Two qubits with ZZ coupling, and one mode with transverse coupling

With Pauli matrices X, Y, Z and an untruncated oscillator a, in units of a's quantum,
H = Z₁ + Z₂ − 0.25Z₁Z₂ + a†a + 0.6(X₁ + X₂)(a + a†).
Bound the ground energy E from below, by sums of squares and by constraints on the ground state's moments.

Bounds are rounded outwards (lower ones down, upper ones up). Gaps and percentages come from the printed numbers, unless stated otherwise.

H is real and commutes with Z₁Z₂(−1)^(a†a) and the relabelling (2 → 1, 1 → 2). A Ritz state with up to 12 quanta gives E ≤ −2.54583766, which is S ≈ 0.296 below the uncoupled level at −2.250. Dropping the square A†A with A = 0.6(X₁ + X₂) + a leaves −0.72 + Z₁ + Z₂ − 0.72X₁X₂ − 0.25Z₁Z₂, so E ≥ −3.0957, a gap of 1.9 S.

Any other squares A†A may be dropped too, if what remains acts on the qubits alone. Letting A combine a, a† and qubit operators of the same symmetry gives −2.5753, closing 95% of that gap. Further terms in A, the best pair first, with the runners-up in brackets:
X₁X₂a and X₁X₂a†: −2.5479, 99.6% closed (in their place, the pair with Z₁Z₂a would reach about −2.5544 and that with Y₁Y₂a −2.5586).

Pruned and rounded, such a certificate is H = R + Σ Qᵢⱼvᵢ†vⱼ, with Q positive semidefinite and given by its lower triangle:
v = (X₁ + X₂, X₁Z₂ + Z₁X₂, a, a†, X₁X₂a, X₁X₂a†),
Q = [0.406; 0.32, 0.278; 0.182, 0.09, 0.342; −0.121, −0.09, −0.098, 0.045; 0.312, 0.21, 0.068, −0.068, 0.44; 0.227, 0.21, 0.068, −0.068, 0.098, 0.173].
Expanding reproduces H's terms with oscillators, here up to adjoints and relabelling:
X₁a: 0.182 − 0.121 + 0.312 + 0.227 = 0.6
a†a: 0.342 + 0.045 + 0.44 + 0.173 = 1
iY₁a: 0.21 − 0.21 = 0
X₁Z₂a: 0.09 − 0.09 = 0
a²: −0.098 + 0.098 = 0
X₁X₂a²: 0.068 − 0.068 = 0
X₁X₂a†a: 2·0.068 − 2·0.068 = 0
What remains is R = −1.586 + 0.36(Z₁ + Z₂) − 0.676X₁X₂ − 0.556Y₁Y₂ − 0.25Z₁Z₂, whose lowest eigenvalue gives E ≥ −2.568. This short version closes 96% of the first gap.

Allowing every A that is linear in the oscillator is the same as minimizing ⟨H⟩ over moments of degree 2 with all ⟨A†A⟩ ≥ 0, and gives −2.54616. An eigenstate also has ⟨[H, O]⟩ = 0, which that optimum violates. For example, with shares from unrounded bounds:
[H, X₁a] = −0.6 − 0.6X₁X₂ − X₁a + 2iY₁a − 0.5iY₁Z₂a has the mean 0.0018. Imposed alone, it closes under 1% of what is left.
[H, X₁X₂a²] = −1.2(X₁a + X₂a) − 2X₁X₂a² + 2i(X₁Y₂a² + Y₁X₂a²) has the mean −0.0028. Imposed alone, it closes under 1% of what is left.
[H, iY₁Z₂a] = 0.6(Y₁Y₂ − Z₁Z₂) − 0.5X₁a + 2X₁Z₂a − iY₁Z₂a + 1.2(Y₁Y₂a² + Y₁Y₂a†a − Z₁Z₂a² − Z₁Z₂a†a) has the mean 0.0018. Imposed alone, it closes under 1% of what is left.
A ground state has ⟨O†[H, O]⟩ ≥ 0 as well, since O cannot lower its energy. One case limits the fourth moment:
O = a²: ⟨1.2(X₁a†²a + X₂a†²a) + 2a†²a²⟩ ≤ 0.

In the table O runs over the products whose commutator fits the degree, and ⟨Oᵢ†[H, Oⱼ]⟩ is a positive matrix.
constraints | moments | lower bound | gap/S | time
degree 2: squares | 19 | −2.54616 | 0.0011 | 7 ms
and [H, O] | 19 | −2.54601 | 5.8e-4 | 9 ms
and O†[H, O] | 19 | −2.54601 | 5.8e-4 | 30 ms
degree 4: squares alone | 44 | −2.54616 | 0.0011 | 20 ms
and O†[H, O] for O = a² | 44 | −2.545887 | 1.7e-4 | 30 ms
and [H, O] | 44 | −2.545862 | 8.2e-5 | 20 ms
and O†[H, O] | 44 | −2.54583769* | 1.0e-7 | 60 ms
*Proved, but the solver was too inaccurate to tell whether these constraints give more.
Squares of degree 4 alone gain nothing, as their quartic terms cannot cancel. The solver's residuals are bounded with the ground state's ‖aᵏψ‖ ≤ 1.2ᵏ, which follows from taking those powers for O. Maximizing ⟨H⟩ under the last row's constraints gives E ≤ −2.5458376 with no trial state.

With ⟨H⟩ held below the Ritz bound, the sixth row encloses these moments of the equal mixture of ground states:
moment | first row's optimum (uncertified) | proved
⟨Z₁⟩ | −0.865 | [−0.8659, −0.8658]
⟨Z₁Z₂⟩ | 0.778 | [0.7782, 0.7785]
⟨X₁a⟩ | −0.371 | [−0.3698, −0.3695]
⟨a²⟩ | 0.445 | [0.4434, 0.4437]
⟨a†a⟩ | 0.269 | [0.2674, 0.2677]